Lower bounds from smaller clusters, for a biexciton with hole masses 10 and 3 and electron masses 10 and 1 in a plane

Four point charges move in a continuous plane, with H = Σ pᵢ²/2mᵢ + Σᵢ<ⱼ qᵢqⱼ/rᵢⱼ and ħ = 1. Particles 1 to 4 have charges +1, −1, +1, −1 and masses 10, 10, 3, 1. E is the bottom of the spectrum, at zero total momentum. Labels such as 12 name groups of particles. Bound E by splitting H.

Bounds are rounded outwards (lower ones down, upper ones up). Gaps, and percentages of them, come from the printed numbers.

If H is split into pieces, E is at least the sum of their ground energies. An attraction −g/r with kinetic energy νk²/2, where the momentum k is conjugate to the separation, has the ground energy −2g²/ν. An isolated pair has ν = 1/mᵢ + 1/mⱼ:
attracting pairs | g | ν | energy alone
12 | 1 | 0.2 | −10
14 | 1 | 1.1 | −20/11
23 | 1 | 13/30 | −60/13
34 | 1 | 4/3 | −1.5

Drop the repulsions (13, 24) and divide each particle's kinetic energy equally among its attractions. Rounded down, the pairs get ν₁₂ = 0.1; ν₁₄ = 0.55; ν₂₃ = 0.2166; ν₃₄ = 2/3, so E ≥ −2[1/0.1 + 1/0.55 + 1/0.2166 + 1/(2/3)] ≥ −35.870. Better, particle 1 gives all to 12; 2 gives all to 12; 3 gives all to 23; 4 gives 0.5 to 14 and 0.5 to 34. Then ν₁₂ = 0.2; ν₁₄ = ν₃₄ = 0.5; ν₂₃ = 1/3, and E ≥ −2[1/0.2 + 2 × 1/0.5 + 1/(1/3)] = −24.000.

At zero total momentum p₁ can be eliminated, and any combination Σcₙpₙ with cⱼ − cᵢ = 1 (and c₁ = 0) is conjugate to the separation of i and j. A semidefinite program picks
k₁₂ = p₂ + 0.648p₃ + 0.457p₄, ν₁₂ = 0.195
k₁₄ = 0.043p₂ + 0.126p₃ + p₄, ν₁₄ = 0.633
k₂₃ = −0.095p₂ + 0.905p₃ + 0.235p₄, ν₂₃ = 0.375
k₃₄ = −0.016p₂ − 0.225p₃ + 0.775p₄, ν₃₄ = 0.672
To three decimals, Σνk² is 0.2p₂² + 0.433p₃² + 1.098p₄² + 0.2p₂·p₃ + 0.199p₂·p₄ + 0.2p₃·p₄, and twice the kinetic energy is 0.2p₂² + 0.433p₃² + 1.1p₄² + 0.2p₂·p₃ + 0.2p₂·p₄ + 0.2p₃·p₄. Unrounded, the latter minus the former is positive semidefinite. So E ≥ −2[1/0.195 + 1/0.633 + 1/0.375 + 1/0.672] ≥ −21.726.

A triple can also keep part of a repulsion. Each takes a positive part of the kinetic form, which fixes its three ν (rounded here, with their shares of the isolated values; the rest of each is spent in triples that lack that pair). Its energy is at least inf (hφ)/φ for its Hamiltonian h and any φ > 0 (Barta). Here log φ is a polynomial of 255 terms in compactified distances, and Bernstein expansions verify the infimum. With optimized shares:
124: potential −0.43/r₁₂ − 0.91/r₁₄ + 0.89/r₂₄, with ν₁₂ = 0.08668 (43%), ν₁₄ = 0.38315 (35%), ν₂₄ = 0.23209 (21%). Its pair 14 alone would have −4.323, and the triple is above −4.3785.
123: potential −0.57/r₁₂ − 0.92/r₂₃ + 0.95/r₁₃, with ν₁₂ = 0.1132 (57%), ν₂₃ = 0.3028 (70%), ν₁₃ = 0.1961 (45%). Its pair 12 alone would have −5.740, and the triple is above −5.8534.
234: potential −0.08/r₂₃ − 0.51/r₃₄ + 0.11/r₂₄, with ν₂₃ = 0.08044 (19%), ν₃₄ = 0.58695 (44%), ν₂₄ = 0.26575 (24%). Its pair 34 alone would have −0.8863, and the triple is above −0.9018.
134: potential −0.09/r₁₄ − 0.49/r₃₄ + 0.05/r₁₃, with ν₁₄ = 0.3830 (35%), ν₃₄ = 0.6059 (45%), ν₁₃ = 0.0308 (7.1%). Its pair 34 alone would have −0.7925, and the triple is above −0.8832.
So E ≥ −4.3785 − 5.8534 − 0.9018 − 0.8832 ≥ −12.017.

From above, 200 correlated Gaussians give E ≤ −11.509, in ball arithmetic. Relative to that energy:
pieces | E ≥ | gap | seconds
pairs, equal shares | −35.870 | 212% | –
pairs, tuned shares | −24.000 | 109% | –
pairs, mixed momenta | −21.726 | 89% | 0.04
triples | −12.017 | 4.4% | 210
Thus −12.017 ≤ E ≤ −11.509, from the row for triples. Triples close 95% of the gap that pairs leave.

The rest is uncertified. The triples' own trial energies add up to −11.852, so up to about 32% of their gap comes from bounding them, and the rest from the splitting. With the repulsions dropped, the best triples would give about −21.2. In the Gaussian state the repulsion is 0.966 (13) and 0.858 (24), or 18% of the pairs' gap of 10.217. Each triple's mean in that state exceeds its bound. The last column is the loss, relative to |E|, of the best splitting without that triple and its copies.
triple | mean | excess, over all copies | loss without it
124 | −4.1561 | 0.2224 | 14%
123 | −5.7007 | 0.1527 | 33%
234 | −0.8444 | 0.0574 | 0.54%
134 | −0.8081 | 0.0751 | under 0.5%

The relaxations' optimal ⟨1/r⟩, beside the Gaussian state's:
pairs | coupling | pairs' optimum | triples' optimum | Gaussians
12 | −1 | 20.5 | 19 | 19.9
13 | +1 | dropped | 2.2 | 0.966
14 | −1 | 6.32 | 2.4 | 0.883
23 | −1 | 10.7 | 3.3 | 1.06
24 | +1 | dropped | 1.7 | 0.858
34 | −1 | 5.95 | 3.3 | 3.00